Proving the ground-state spin of a dimer of edge-sharing t₂g ions with three electrons as the hopping varies

The cluster has six orbitals and three electrons, with model parameters in eV:
- ions A and B: orbitals xz, yz and xy at ε = 0, with xy raised by 1; U = 2, J = 0.3
Each atom has Σ εᵢnᵢ + U Σ nᵢ↑nᵢ↓, plus Kanamori's (U − 5J/2)nᵢnⱼ − 2J Sᵢ·Sⱼ + J(c†ᵢ↑c†ᵢ↓cⱼ↓cⱼ↑ + h.c.) for each pair of its orbitals. The hopping −t Σσ (c†ᵢσ cⱼσ + h.c.) has t = 0.8 for A(xy)–B(xy); t = −0.2 for A(xz)–B(yz) and A(yz)–B(xz).

Let H(λ) be this Hamiltonian with every hopping multiplied by λ. E(S) is the finite model's lowest energy with three electrons and total spin S. Which spin is lowest at each point of 0.2 ≤ λ ≤ 2?

Lower bounds are rounded down (after a tiny safety margin that can shift even round values), intervals where the spin is proved are rounded inwards, and those that contain a crossing outwards. Percentages come from the printed intervals.

Values on a grid prove nothing in between, but each E is a minimum of functions linear in λ, and so is concave. It therefore lies above the chord through any two lower bounds, between their points, and below the straight line ⟨H(λ)⟩ of any one trial state, whose slope is that state's hopping energy per unit λ. The lower bounds below come from verified Cholesky factorizations (the numbers of multiplets are 70 for S = 1/2 and 20 for S = 3/2; 0.1 s in all), and the lines from the lowest state at each point, rounded upwards.

λ | E(1/2) ≥ | line above E(1/2) | E(3/2) ≥ | line above E(3/2)
0.2 | 1.0741 | 1.1059 − 0.1581λ | 1.0599 | 1.1001 − 0.1999λ
0.6 | 0.9887 | 1.1482 − 0.2655λ | 0.9799 | 1.1001 − 0.1999λ
0.7 | 0.9610 | 1.1632 − 0.2887λ | 0.9599 | 1.1001 − 0.1999λ
1 | 0.8651 | 1.2136 − 0.3483λ | 0.8999 | 1.1001 − 0.1999λ
1.2 | 0.7920 | 1.2502 − 0.3817λ | 0.8599 | 1.1001 − 0.1999λ
1.35 | 0.7330 | 1.2803 − 0.4053λ | 0.7393 | 2.209 − 1.0885λ
1.4 | 0.7125 | 1.2914 − 0.4134λ | 0.6848 | 2.2141 − 1.0923λ
2 | 0.2731 | 2.422 − 1.0743λ | 0.0183 | 2.2712 − 1.1263λ

The lines above E(3/2) from λ = 1.4 and 2 meet at λ ≈ 1.6794, at a height of 0.3797. The rival chord, under E(1/2), is at 0.5079 there and clears both ends too, so S = 3/2 on that whole interval. Between λ = 1.4 and 1.35, the chord under E(1/2) minus the line 2.2141 − 1.0923λ above E(3/2) goes from 0.02762 to −0.006495, which gives S = 3/2 from 1.4 down to 1.3596. Between λ = 1.35 and 1.4, the chord under E(3/2) minus the line 1.2803 − 0.4053λ above E(1/2) goes from 0.006155 to −0.02808, which gives S = 1/2 from 1.35 up to 1.3589. The points were chosen one at a time, each near the middle of a long stretch that was still open. Using every interval's chords and the lines from its two ends, they decide this much:

point added | proved | share of the range left open
0.2 and 2 | S = 3/2 on (0.2, 0.25) and (1.63, 2) | 77%
1 | S = 3/2 on (0.2, 0.42) and (1.53, 2); S = 1/2 on (0.77, 1.06) | 46%
1.2 | S = 3/2 on (0.2, 0.42) and (1.47, 2); S = 1/2 on (0.77, 1.3) | 29%
0.6 | S = 3/2 on (0.2, 0.67) and (1.47, 2); S = 1/2 on (0.74, 1.3) | 13%
1.4 | S = 3/2 on (0.2, 0.678) and (1.361, 2); S = 1/2 on (0.738, 1.339) | 4.6%
0.7 | S = 3/2 on (0.2, 0.706) and (1.361, 2); S = 1/2 on (0.714, 1.339) | 1.7%
1.35 | S = 3/2 on (0.2, 0.7069) and (1.3596, 2); S = 1/2 on (0.7137, 1.3589) | 0.42%

The quartet and the doublet cross somewhere in 0.7069 ≤ λ ≤ 0.7137. At λ = 0.7 their lines' slopes are −0.1999 and −0.2887, so raising λ favours the doublet. The doublet and the quartet cross somewhere in 1.3589 ≤ λ ≤ 1.3596. At λ = 1.35 their lines' slopes are −0.4053 and −1.0885, so raising λ favours the quartet.